Zero-energy scattering off a soft barrier

(a) In three dimensions H = −∇² + V (ħ²/2m = 1), with V = 4 − 2r for r < 1 and V = 0 beyond. The regular zero-energy solution with ℓ = 0 has the radial part 1 − a/r outside. Enclose a.
(b) As in (a), with V = 6 − 2r in place of 4 − 2r.
(c) As in (a), with V = 8 − 2r in place of 4 − 2r.

Bounds are rounded outwards (lower ones down, upper ones up). Gaps and percentages come from the rounded numbers as printed.

(a) Write that part as f. Then f + Kf = 1, where K takes each rⁿ in Vf to (n + 3 − rⁿ⁺²)/((n + 2)(n + 3)). K is positive for the product (f, g) = ∫Vfg r²dr, and a = (1, (1 + K)⁻¹1). The Born terms are mₖ = (1, Kᵏ1).

m₀ = (1, 1) = 4/3 − 1/2 = 5/6. As K ≥ 0, a ≤ 5/6 < 0.8334.

K1 = 4/3 − 2r²/3 + r³/6, so m₁ = (1, K1) = 16/9 − 2/3 − 8/15 + 1/3 − 1/21 = 272/315. Schwinger's a ≥ 2(1, g) − (g, (1 + K)g) with constant g gives a ≥ m₀²/(m₀ + m₁) = (5/6)²/(1069/630) = 875/2138 > 0.4092.

m₂ = (K1, K1) = 64/27 − 8/9 − 64/45 + 8/9 + 8/63 − 2/9 + 5/81 − 1/180 = 10309/11340. The same step on m₀ − a = (1, K(1 + K)⁻¹1) gives a ≤ m₀ − m₁²/(m₁ + m₂) = 5/6 − (272/315)²/(20101/11340) < 0.4127.

So 0.4092 ≤ a ≤ 0.4127, a gap of 0.85% of a itself. Numerically (uncertified) a ≈ 0.41234. On the same scale the lower bound misses it by 0.76%, and the upper bounds 0.8334 and 0.4127 by 102% and 0.087%. The partial sums of the Born series Σ(−1)ᵏmₖ are 0.833, −0.0302 and 0.879, and it diverges, since its terms have begun to grow.

(b) m₀ = (1, 1) = 2 − 1/2 = 3/2. As K ≥ 0, a ≤ 3/2 = 1.5.

K1 = 7/3 − r² + r³/6, so m₁ = (1, K1) = 14/3 − 7/6 − 6/5 + 1/2 − 1/21 = 289/105. Schwinger's a ≥ 2(1, g) − (g, (1 + K)g) with constant g gives a ≥ m₀²/(m₀ + m₁) = (3/2)²/(893/210) = 945/1786 > 0.5291.

m₂ = (K1, K1) = 98/9 − 49/18 − 28/5 + 7/3 + 40/63 − 1/2 + 5/54 − 1/180 = 19361/3780. The same step on m₀ − a = (1, K(1 + K)⁻¹1) gives a ≤ m₀ − m₁²/(m₁ + m₂) = 3/2 − (289/105)²/(5953/756) < 0.5380.

So 0.5291 ≤ a ≤ 0.5380, a gap of 1.7% of a itself. Numerically (uncertified) a ≈ 0.53653. On the same scale the lower bound misses it by 1.4%, and the upper bounds 1.5000 and 0.5380 by 180% and 0.27%. The partial sums of the Born series Σ(−1)ᵏmₖ are 1.50, −1.25 and 3.87, and it diverges, since its terms have begun to grow.

(c) m₀ = (1, 1) = 8/3 − 1/2 = 13/6. As K ≥ 0, a ≤ 13/6 < 2.1667.

K1 = 10/3 − 4r²/3 + r³/6, so m₁ = (1, K1) = 80/9 − 5/3 − 32/15 + 2/3 − 1/21 = 1798/315. Schwinger's a ≥ 2(1, g) − (g, (1 + K)g) with constant g gives a ≥ m₀²/(m₀ + m₁) = (13/6)²/(4961/630) = 5915/9922 > 0.5961.

m₂ = (K1, K1) = 800/27 − 50/9 − 128/9 + 40/9 + 12/7 − 8/9 + 10/81 − 1/180 = 172817/11340. The same step on m₀ − a = (1, K(1 + K)⁻¹1) gives a ≤ m₀ − m₁²/(m₁ + m₂) = 13/6 − (1798/315)²/(6787/324) < 0.6114.

So 0.5961 ≤ a ≤ 0.6114, a gap of 2.5% of a itself. Numerically (uncertified) a ≈ 0.60814. On the same scale the lower bound misses it by 2.0%, and the upper bounds 2.1667 and 0.6114 by 256% and 0.54%. The partial sums of the Born series Σ(−1)ᵏmₖ are 2.17, −3.54 and 11.7, and it diverges, since its terms have begun to grow.